Temple's inequality by Wick ordering in two dimensions

A particle in two dimensions has H = −∇² + V with V = x⁴/4 + y⁴ − xy²/4 + 4x² (ħ²/2m = 1). E₀ is its lowest energy. Enclose E₀ from the mean and variance of H in a Gaussian.

Bounds are rounded outwards (lower ones down, upper ones up), and energy variances are rounded up. Gaps and percentages come from the rounded numbers as printed.

The ground state is unchanged by every reversal of coordinates that keeps V; let E₁ be the next such level. With V₀ = 4x² + y²,
  V − V₀ = (1/4)(x² − 1)² + (y² − x/8 − 1/2)² + (31/64)(x − 4/31)² − 63/124
V₀'s first such excited state is the one that grows as x times its Gaussian, at 2 + 1 + 4 = 7, so E₁ ≥ 7 − 63/124 > 32/5 = ρ. If E₁ ≥ ρ, then (H − E₀)(H − ρ) ≥ 0, so a state of mean energy η < ρ and variance σ² gives Temple's bounds η − σ²/(ρ − η) ≤ E₀ ≤ η.

If a Gaussian φ² gives x the variance α, the Wick powers :x²: = x² − α, :x³: = x³ − 3αx and :x⁴: = x⁴ − 6αx² + 3α² are orthogonal, with ⟨(:xⁿ:)²⟩ = n!αⁿ. Mixed powers are their products. In them, the constant term of Hφ/φ is η and the rest gives σ².

Take φ = e^(−x² − y²), with variances (1/4, 1/4). Then
  Hφ/φ = x⁴/4 + y⁴ − xy²/4 − 4y² + 4
    = (1/4):x⁴: + :y⁴: − (1/4):xy²: + (3/8):x²: − (5/2):y²: − (1/16):x: + 207/64
  σ² = (1/4)²(3/32) + (3/32) + (1/4)²(1/32) + (3/8)²(1/8) + (5/2)²(1/8) + (1/16)²(1/4) ≤ 0.902
with 87% of that from :y²:. So η = 207/64 and E₀ ≥ 207/64 − 0.902/(32/5 − 207/64) > 2.949.

Take φ = e^(−x² − 3y²/4), with variances (1/4, 1/3). Then
  Hφ/φ = x⁴/4 + y⁴ − xy²/4 − 9y²/4 + 7/2
    = (1/4):x⁴: + :y⁴: − (1/4):xy²: + (3/8):x²: − (1/4):y²: − (1/12):x: + 601/192
  σ² = (1/4)²(3/32) + (8/27) + (1/4)²(1/18) + (3/8)²(1/8) + (1/4)²(2/9) + (1/12)²(1/4) ≤ 0.339
with 87% of that from :y⁴:. So η = 601/192 and E₀ ≥ 601/192 − 0.339/(32/5 − 601/192) > 3.026.

So 3.026 ≤ E₀ ≤ 3.131, a gap of 3.4% of the zero-point energy. Numerically (uncertified) E₀ ≈ 3.1042. On the same scale the lower bounds 2.949 and 3.026 miss it by 5.0% and 2.5%, and the upper bounds 3.235 and 3.131 by 4.2% and 0.86%.